Bose–Hubbard model on the kagome lattice at filling 1/2

Each site of the infinite kagome lattice (corner-sharing triangles) holds any number of bosons, n = b†b. A site has 4 neighbours.
H = −Σ_⟨ij⟩ K_ij + Σ u_i, with K_ij = b_i†b_j + h.c. and u = (5/2)n(n − 1).
Bound e, the lowest energy per site at mean density ⟨n⟩ = 1/2.

Bounds and percentage ranges are rounded outwards (lower ends down, upper ends up). Gaps and other percentages come from the printed numbers.

Anderson's bound writes H as a sum of overlapping cluster Hamiltonians h, each at least its lowest level. A chemical potential handles the density: replacing u by v = u + 2n shifts e by 1. Each h conserves N = Σ n, so small N can be diagonalized (levels at or near the minimum are rounded down, to certified floors). For the tail of large N, h is bounded by a sum of one-site floors, since ±K_ij ≤ n_i + n_j.
A bond has h = −K₁₂ + ¼(v₁ + v₂). On |1, 1⟩, |2, 0⟩ (symmetrized) it is [1, −2; −2, 9/4]. For N = 0…2 the lowest levels are 0, −0.5001, −0.47. For whole n the floor is 0.625n² − 1.125n ≥ 0.7n − 1.2 on each end, so h ≥ 0.7N − 2.4, which is at least −0.3 from N = 3 on. So e ≥ −1 + 2 × (−0.5001) ≥ −2.001.

For the star of bonds around a site, let h be 0.55u + 1.28n at the centre, plus the mean of 0.45u + 1.26n − 2K over its 4 neighbours. For N = 0…7 the lowest levels are 0, −0.313, −0.4483, −0.449, −0.323, −0.068, 0.325, 0.852. For whole n the floor is 1.375n² − 2.095n ≥ 0.38n − 1.1 on the centre and 0.28125n² − 0.46625n ≥ 0.38n − 0.5675 on each of 4 tips, so h ≥ 0.38N − 3.37, which is at least −0.33 from N = 8 on. The stars add up to H with u replaced by u + 2.54n, so e ≥ −1.27 − 0.449 ≥ −1.719.

Trial states bound e from above. The best Gutzwiller product of one-site states that was found has probabilities P(0), P(1), … ≈ 0.554, 0.395, 0.049, 0.002, <0.001, … with |⟨b⟩| = 0.68. From its unrounded amplitudes, on-site energy 0.278 and hopping −1.865 give e ≤ −1.587. Products of clusters of 2 sites, holding 1/4 of the bonds, give −1.593. Those of 3 sites, holding 1/2 of the bonds, give −1.603.

In the table, a cluster's bonds first have equal weights within a class, each with its share of its ends. Then each u, n and bond gets its own weight. The chemical potential is optimized for every entry. Sectors up to the listed N are certified one by one, on symmetric states, which hold the lowest level by Perron–Frobenius. A double star is a bond and every bond that touches it. A star's rim is the bonds among its tips. 'With all neighbours' adds every adjacent site, and all bonds among them. Gaps from the reweighted bounds to −1.603 are relative to T = 1.86, the size of the hopping energy in the cluster product.
clusters | sites | N ≤ | states in the largest sector | e ≥ (equal) | e ≥ (reweighted) | gap | seconds
bonds | 2 | 24 | 13 | −2.001 | −2.001 | 21% | 0.1
triangles | 3 | 5 | 5 | −1.789 | −1.789 | 10% | 0.04
stars | 5 | 8 | 53 | −1.720 | −1.719 | 6.2% | 0.1
stars with their rims | 5 | 8 | 92 | −1.728 | −1.719 | 6.2% | 0.2
double stars | 7 | 12 | 3322 | −1.695 | −1.691 | 4.7% | 1
bonds with all neighbours | 7 | 12 | 3322 | −1.706 | −1.691 | 4.7% | 1
triangles with all neighbours | 9 | 16 | 26598 | −1.695 | −1.675 | 3.9% | 13

Once averaged over the lattice's symmetries, a state has the same ⟨n⟩, ⟨u⟩ and ⟨K⟩ throughout each class, and reweighting exploits that. The optimum of the equally weighted triangles with all neighbours has these uncertified averages:
part | averages | its best share of the class's u or K
α: 3 sites of degree 4 | ⟨n⟩ = 0.49, ⟨u⟩ = 0.208 | 0.77
β: 6 sites of degree 2 | ⟨n⟩ = 0.51, ⟨u⟩ = 0.188 | 0.23
3 bonds α–α | ⟨K⟩ = 0.90 | 0.47
6 bonds α–β | ⟨K⟩ = 0.95 | 0.53
3 bonds β–β | ⟨K⟩ = 0.99 | <0.01
After reweighting, ⟨u⟩ = 0.217 on sites and ⟨K⟩ = 0.95 on bonds. Leaving the weights of n, of u or of the bonds unoptimized gives −1.687, −1.688 or −1.693. With all weights free, also making equivalent sites agree on every P(n) up to n = 4 adds nothing visible. At the reweighted optimum (−1.675) the 9-site cluster has N = 4 and 5 with weights 0.50 and 0.50, and P(n) ≈ 0.542, 0.416, 0.041, 0.001, <0.001, … on a site of degree 4, against 0.550, 0.401, 0.047, 0.002, <0.001, … in the cluster product. Thus −1.675 ≤ e ≤ −1.603, and the Gutzwiller bound is too high by 0.86% to 4.8% of T.

With the hopping scaled by s, using reweighted double stars:
s | e ≥ | Gutzwiller e ≤ | its largest |⟨b⟩|
1/4 | −0.350 | −0.302 | 0.59
1/2 | −0.769 | −0.691 | 0.65
3/4 | −1.222 | −1.128 | 0.67
5/4 | −2.170 | −2.058 | 0.69
3/2 | −2.654 | −2.537 | 0.69
2 | −3.632 | −3.507 | 0.70
As e is concave in s, the true hopping energy at s = 1 is at least (−3.632 + 1.603)/1 = −2.029 and at most (−1.603 + 0.35)/0.75 < −1.670.